Heisenberg network of six spins with a mode that reaches three spins

With Pauli matrices X, Y, Z, and no cut-off on the quanta, whose energy is the unit,
H = h + a†a + gV(a + a†), g = 0.8,
h = 0.5(X₁ + X₂ + X₃ + X₄ + X₅ + X₆) + 0.25(X₁X₂ + Y₁Y₂ + Z₁Z₂ + X₂X₃ + Y₂Y₃ + Z₂Z₃ + X₂X₄ + Y₂Y₄ + Z₂Z₄ + X₂X₅ + Y₂Y₅ + Z₂Z₅ + X₂X₆ + Y₂Y₆ + Z₂Z₆ + X₃X₄ + Y₃Y₄ + Z₃Z₄ + X₄X₅ + Y₄Y₅ + Z₄Z₅ + X₅X₆ + Y₅Y₆ + Z₅Z₆),
V = Z₁ + Z₄ + Z₅.
Enclose the lowest energy E.

Bounds are rounded outwards (lower ones down, upper ones up). Gaps come from the printed numbers.

h has the lowest level −3.207. With |A|² = A†A, dropping |a + gV|² leaves h − 0.64V² ≥ −7.568, where
V² = 3 + 2(Z₁Z₄ + Z₁Z₅ + Z₄Z₅).
The bound ignores the commutators
C = [h, V] = −i(Y₁ + Y₄ + Y₅) + 0.5i(X₁Y₂ − Y₁X₂ − X₂Y₄ + Y₂X₄ − X₂Y₅ + Y₂X₅ − X₃Y₄ + Y₃X₄ + X₅Y₆ − Y₅X₆),
D = [V, C] = −2(X₁ + X₄ + X₅) − X₁X₂ − Y₁Y₂ − X₂X₄ − Y₂Y₄ − X₂X₅ − Y₂Y₅ − X₃X₄ − Y₃Y₄ − X₅X₆ − Y₅Y₆,
C†C = 5.5 + 3X₂ + X₃ + X₆ − 0.5(Z₁Z₂ − X₁X₄ − X₁X₅ − X₂X₃ − Y₂Y₃ + Z₂Z₄ + Z₂Z₅ − X₂X₆ − Y₂Y₆ + Z₃Z₄ − X₄X₅ + Z₅Z₆) + 2.5(Y₁Y₄ + Y₁Y₅ + Y₄Y₅) − X₁Y₂Y₄ − Y₁Y₂X₄ − X₁Y₂Y₅ − Y₁Y₂X₅ + Y₁X₃Y₄ − Y₁Y₃X₄ − Y₁X₅Y₆ + Y₁Y₅X₆ − Y₂X₄Y₅ − Y₂Y₄X₅ + X₃Y₄Y₅ − Y₃X₄Y₅ − Y₄X₅Y₆ + Y₄Y₅X₆ + 2(Y₁X₂Y₄ + Y₁X₂Y₅ + X₂Y₄Y₅) − 0.5(X₁Y₂X₃Y₄ − X₁Y₂Y₃X₄ − Y₁X₂X₃Y₄ + Y₁X₂Y₃X₄ − X₁Y₂X₅Y₆ + X₁Y₂Y₅X₆ + Y₁X₂X₅Y₆ − Y₁X₂Y₅X₆ − X₂X₃Y₄Y₅ + X₂Y₃X₄Y₅ + Y₂X₃Y₄X₅ − Y₂Y₃X₄X₅ + X₂Y₄X₅Y₆ − X₂Y₄Y₅X₆ − Y₂X₄X₅Y₆ + Y₂X₄Y₅X₆ + X₃Y₄X₅Y₆ − X₃Y₄Y₅X₆ − Y₃X₄X₅Y₆ + Y₃X₄Y₅X₆).

Eigenstates have ⟨[H, Va]⟩ = ⟨(C − V)a − gV²⟩ = 0. Adding cg times this and its adjoint turns the square into |a + g(1 − c)V − gcC|², and leaves h − g²[(1 + c²)V² − c(1 − c)D + c²C†C]. Its lowest level, a lower bound on E for any c, is at least −7.547 at c = 0.02, −7.540 at 0.03, −7.533 at 0.05, −7.551 at 0.1 and −7.632 at 0.15 (near the best of eleven values tried, 30 ms in all). For c = 0.05 the operator is
h − 0.6416V² + 0.0304D − 0.0016C†C.

The adiabatic bound works with the coordinate q = (a + a†)/2 instead. The zero-point energy of an oscillator of frequency κ gives a†a ≥ (1 − κ²)q² − (1 − κ)/2, and what is left can be minimized at each q. The lowest level of h + 1.6qV is concave in q, so it lies above its chords, and its slope is at most 4.8 in size. At q = 0, ±0.4, …, ±2.8 it is at least −3.208, −4.061, −5.769, −7.593, −9.459, −11.343, −13.238, −15.14. With κ = 0.05 the worst piece is −1.868 − 4.7375q + 0.9975q² − 0.475, at q ≈ 2.375, so E ≥ −7.969. A finer and wider grid gives −7.968 at κ = 0.05, and a coherent state at q = 2.4 gives E ≤ −7.477.

Ritz gives −4.083 with 1 quantum, −5.036 with 2, −6.255 with 4, −7.243 with 8 and −7.48293 with 16. From below, E ≥ x if every 64×64 pivot Fₙ = h + n − x − (n + 1)g²VFₙ₊₁⁻¹V is positive, where a completed square shows Fₙ ≥ n/2 for large n. With that and Ritz at 43 quanta, E is in [−7.4835880, −7.4835879] (0.2 s). Relative to the shift from h's level (≈ 4.28) the gaps are 2.0% (square), 1.2% (commutator) and 11% (adiabatic).

uncertified means | h | V² | D | C†C
lowest level at c = 0 | −2.03 | 8.65 | 1.97 | 3.65
at c = 0.05 | −1.97 | 8.74 | 1.68 | 3.79
Ritz state, with ⟨a†a⟩ ≈ 5.6 | −1.86 | 8.85 | 1.19 | 4.98

As g varies, with the lower bounds on the left:
g | square | commutator (c) | adiabatic (κ) | E | coherent state
0.2 | −3.268 | −3.247 (0.2) | −3.308 (0.8) | [−3.233, −3.232] | −3.207
0.4 | −3.763 | −3.682 (0.2) | −3.916 (0.2) | [−3.554, −3.553] | −3.468
0.6 | −5.214 | −5.154 (0.1) | −5.533 (0.1) | [−5.067, −5.066] | −5.050
0.8 | −7.568 | −7.533 (0.05) | −7.968 (0.05) | [−7.484, −7.483] | −7.477
1.2 | −14.641 | −14.626 (0.03) | −15.104 (0) | [−14.605, −14.604] | −14.595
1.6 | −24.676 | −24.668 (0.01) | −25.156 (0) | [−24.656, −24.655] | −24.652